A one-dimensional complex A₂BC with contact forces

The real line holds two bosons A of mass 1 and charge −1, one particle B of mass 1 and charge 1 and one particle C of mass 5 and charge 1. H = Σpᵢ²/2mᵢ + Σgᵢⱼδ(xᵢ − xⱼ) over six pairs (ħ = 1), with the charges' products g(AA) = 1, g(AB) = −1, g(AC) = −1 and g(BC) = 1. Is A₂BC stable, and where is the bottom E of its spectrum?

Decimal bounds, including those on the margin of stability, are rounded outwards (lower ones down, upper ones up). Percentages come from the printed bounds.

A pair of reduced mass μ has the cusp exp(−κ|x|), with κ = −μg: κ(AA) = −1 × 1/2 = −1/2, κ(AB) = 1 × 1/2 = 1/2, κ(AC) = 1 × 5/6 = 5/6 and κ(BC) = −1 × 5/6 = −5/6. So AB is bound at −½ × 1/2 × 1 = −1/4 and AC is bound at −½ × 5/6 × 1 = −5/12.

Hall–Post: the internal kinetic energy is the sum of the pairs' relative ones with weights (mᵢ + mⱼ)/8, and each weight divides that pair's energy. Dropping the AA and BC repulsion leaves E ≥ −2 × (1/4)/(1/4) − 2 × (5/12)/(3/4) = −28/9 ≥ −3.1112.

Barta: E is at least the least Hψ/ψ of any positive ψ. The product ψ of the six cusps cancels every δ, and decays in each gap at the rate a = Σκ of the pairs spanning it. With vᵢ = −∂ᵢ ln ψ/mᵢ, the six orderings up to reflection have
ordering | a | v | Hψ/ψ = −Σ½mv²
AABC | 5/6, 8/3, 5/6 | −5/6, −11/6, 11/6, 1/6 | −25/72 − 121/72 − 121/72 − 5/72 = −34/9
AACB | 5/6, 8/3, 1/6 | −5/6, −11/6, 1/2, 1/6 | −25/72 − 121/72 − 5/8 − 1/72 = −8/3
ABAC | 5/6, 0, 5/6 | −5/6, 5/6, −5/6, 1/6 | −25/72 − 25/72 − 25/72 − 5/72 = −10/9
ABCA | 5/6, 0, 5/6 | −5/6, 5/6, −1/6, 5/6 | −25/72 − 25/72 − 5/72 − 25/72 = −10/9
ACAB | 5/6, 0, 1/6 | −5/6, 1/6, −1/6, 1/6 | −25/72 − 5/72 − 1/72 − 1/72 = −4/9
BAAC | 1/6, 0, 5/6 | −1/6, 1/6, −5/6, 1/6 | −1/72 − 1/72 − 25/72 − 5/72 = −4/9
The least value, in AABC, proves E ≥ −34/9 ≥ −3.7778. The rate between AB and AC is 0, so ψ is not normalizable and is no trial state.

The v need not be a gradient. Squaring ∂ᵢ + mᵢvᵢ proves E ≥ −max Σ½mv² whenever the separation speeds of two neighbours, before and after their exchange, add up to at least −2g: −2 for AA, 2 for AB, 2 for AC and −2 for BC. The optimum rounds to this, with v reversed and negated in mirror images.
ordering | v | Σ½mv²
AABC | −0.02, −1.02, 1.05, 0 | 1.07165
AACB | −0.26, −1.26, 0.31, 0 | 1.06785
ABAC | −1.05, −0.38, −0.45, 0.38 | 1.0857
ABCA | −0.7, 0.71, −0.19, 0.98 | 1.0675
ACAB | −1.04, −0.06, 0.37, 0.96 | 1.07905
BAAC | −1.05, 0.28, −0.72, 0.3 | 1.07465
In ABCA, for instance, AB has 1.41 + 0.59 = 2 with BACA, BC has −0.9 − 0.9 = −1.8 with ACBA and CA has 1.17 + 0.83 = 2 with ABAC. Hence E ≥ −1.0857.

For an upper bound, let the rate in a gap depend freely on the two groups that it separates: a = 0.88 for A–ABC, 0.63 for B–A₂C, 1.2 for C–A₂B, 2.3 for A₂–BC and 0.58 for AB–AC.
ordering | probability, rounded to sum to 1 | v | Σ½mv² | contacts Σga
AABC | 0.0394 | −0.88, −1.42, 1.1, 0.24 | 2.144 | 0.88 − 2.3 + 1.2 = −0.22
AACB | 0.0751 | −0.88, −1.42, 0.334, 0.63 | 1.873 | 0.88 − 2.3 + 0.63 = −0.79
ABAC | 0.1563 | −0.88, 0.3, −0.62, 0.24 | 0.7684 | −0.88 − 0.58 − 1.2 = −2.66
ABCA | 0.2132 | −0.88, 0.3, −0.06, 0.88 | 0.8284 | −0.88 + 0.58 − 0.88 = −1.18
ACAB | 0.2977 | −0.88, 0.06, −0.05, 0.63 | 0.5959 | −0.88 − 0.58 − 0.63 = −2.09
BAAC | 0.2183 | −0.63, 0.05, −0.62, 0.24 | 0.5359 | −0.63 + 0.58 − 1.2 = −1.25
The unrounded entries give E ≤ −0.8142, and sums of 3, 8 and 24 such functions, with identical particles told apart and then symmetrized, give −0.8339, −0.8488 and −0.8638 (1.5 s).

Against E ≤ −0.8638, relative gaps are 260% for Hall–Post, 337% for Barta and 24% for the unrounded v, whose bound is −1.0735 (20 ms). Dropping the AA repulsion lowers that to −1.384. Dropping the BC repulsion lowers that to −1.280. Uncertified, the optimum's multipliers (and the trial state) give probability 0.179 (0.287) to ACAB, 0.242 (0.202) to ABCA and 0.125 (0.174) to BAAC, the trial state's three likeliest orderings, while ⟨δ⟩ is 0.14 (0.22) for AA, 0.48 (0.42) for AB, 0.66 (0.65) for AC and under 0.01 (0.20) for BC.

The same bound on the fragments gives thresholds of −2/3 for AB + AC, at least −0.6575 for A + ABC, at least −0.6156 for B + A₂C, at least −0.4445 for C + A₂B and 0 for A₂ + BC. So A₂BC is stable, by at least 0.1971 and at most 0.4069, against AB + AC.